The order of the low levels of He₄H⁷⁺ (line, R = 1.25 bohr)

Two electrons move in the continuum around fixed nuclei: He(1), He(2), He(3), He(4) and H lie on a line in that order, with spacing R, where R = 1.25. In atomic units Ĥ = h₁ + h₂ + 1/r₁₂, with h = −∇²/2 − 2/r_He(1) − 2/r_He(2) − 2/r_He(3) − 2/r_He(4) − 1/r_H. Energies omit the nuclear repulsion, 2/1.25 + 3·4/1.25 + 2/2.5 + 2·4/2.5 + 2/3.75 + 4/3.75 + 2/5 = 17.2. The point group is C∞v, of whose rotations about the z axis only multiples of 45° are used to sort the states. Levels are numbered 1¹Σ⁺, 2¹Σ⁺, … in each sector. How much of their order can be proved?

Bounds are rounded outwards (lower ones down, upper ones up). Gaps come from the printed numbers.

The states of h below −2.5 are counted by the eigenvalues above 1 of its Birman–Schwinger kernel. Expanding that in 1425 Sturmians, with a bound on the rest, shows that eigenvalue number 16 is at most 0.984, so there are only 15: 7×σ + 3×π + δ. Gaussian orbitals |i⟩ approximate those, and 4×σ + 3×π more allow for correlation. Bounds on their residuals prove h ≥ Σ eᵢ|i⟩⟨i| − 2.5(1 − P), where P projects on all 25. These are the main ones used below, with their radius about the centre of charge, their mean inverse distance from each kind of centre (which shows where they sit) and their e:

orbital | √⟨r²⟩ | ⟨1/r_He(1)⟩ | ⟨1/r_He(2)⟩ | ⟨1/r_He(3)⟩ | ⟨1/r_He(4)⟩ | ⟨1/r_H⟩ | e
1σ | 1.01 | 0.55 | 1.29 | 1.60 | 0.75 | 0.37 | −6.671
2σ | 1.48 | 0.77 | 1.27 | 0.95 | 1.04 | 0.43 | −5.970
3σ | 1.77 | 0.87 | 0.67 | 0.98 | 1.32 | 0.57 | −5.178
4σ | 1.98 | 1.44 | 1.13 | 0.84 | 0.60 | 0.37 | −4.459

Without repulsion a configuration has its bare energy, the sum of its e. A state with an electron outside P is only known to lie above −6.671 − 2.5 = −9.171, a ceiling on every bound from these orbitals. Bazley's projection restores part of the repulsion: by Cauchy–Schwarz, 1/r₁₂ is at least the operator that is (Q r₁₂ Q)⁻¹ on a set Q of configurations and 0 elsewhere, so that replacement lowers every level. Here Q holds all 625 products, and the true Ĥ in the same space gives upper bounds (24 s). Each gap is relative to the level's distance below the one-electron ion at −6.667.

level | leading configuration (uncertified) | its bare energy | lower | upper | gap
1¹Σ⁺ | (1σ)² 91% | −6.671 − 6.671 = −13.342 | −12.447 | −12.402 | 0.78%
1³Σ⁺ | 1σ 2σ 98% | −6.671 − 5.970 = −12.641 | −12.094 | −12.079 | 0.28%
2¹Σ⁺ | 1σ 2σ 91% | −6.671 − 5.970 = −12.641 | −11.708 | −11.647 | 1.2%
3¹Σ⁺ | (2σ)² 56% | −5.970 − 5.970 = −11.940 | −11.291 | −11.236 | 1.2%
2³Σ⁺ | 1σ 3σ 98% | −6.671 − 5.178 = −11.849 | −11.289 | −11.268 | 0.46%
4¹Σ⁺ | 1σ 3σ 57% | −6.671 − 5.178 = −11.849 | −10.974 | −10.897 | 1.8%
3³Σ⁺ | 2σ 3σ 82% | −5.970 − 5.178 = −11.148 | −10.673 | −10.649 | 0.60%
5¹Σ⁺ | 1σ 4σ 42% | −6.671 − 4.459 = −11.130 | −10.531 | −10.461 | 1.8%
4³Σ⁺ | 1σ 4σ 83% | −6.671 − 4.459 = −11.130 | −10.527 | −10.493 | 0.89%

The same calculation puts every other level at −10.138 or above, so exactly 5·1 + 4·3 = 17 states lie lower, counting each level's spin and spatial degeneracy. The proved order is 1¹Σ⁺ < 1³Σ⁺ < 2¹Σ⁺ < {3¹Σ⁺, 2³Σ⁺} < 4¹Σ⁺ < 3³Σ⁺ < {5¹Σ⁺, 4³Σ⁺}, with overlapping enclosures in braces.

Separate Temple–Lehmann bounds with correlated Gaussians narrow 1¹Σ⁺ to [−12.40783, −12.40650] and 1³Σ⁺ to [−12.080987, −12.080077].

Where one configuration makes up at least half of both a triplet and a singlet of the same symmetry, the best of these enclosures test Hund's rule. The means are those of the pure configuration in each spin:

configuration | levels | ⟨r₁₂⟩ | ⟨1/r₁₂⟩ | singlet − triplet | lower level
1σ 2σ | 1³Σ⁺, 2¹Σ⁺ | 2.00, 1.21 | 0.581, 1.14 | [0.372077, 0.433987] | triplet
1σ 3σ | 2³Σ⁺, 4¹Σ⁺ | 1.93, 1.78 | 0.599, 0.892 | [0.294, 0.392] | triplet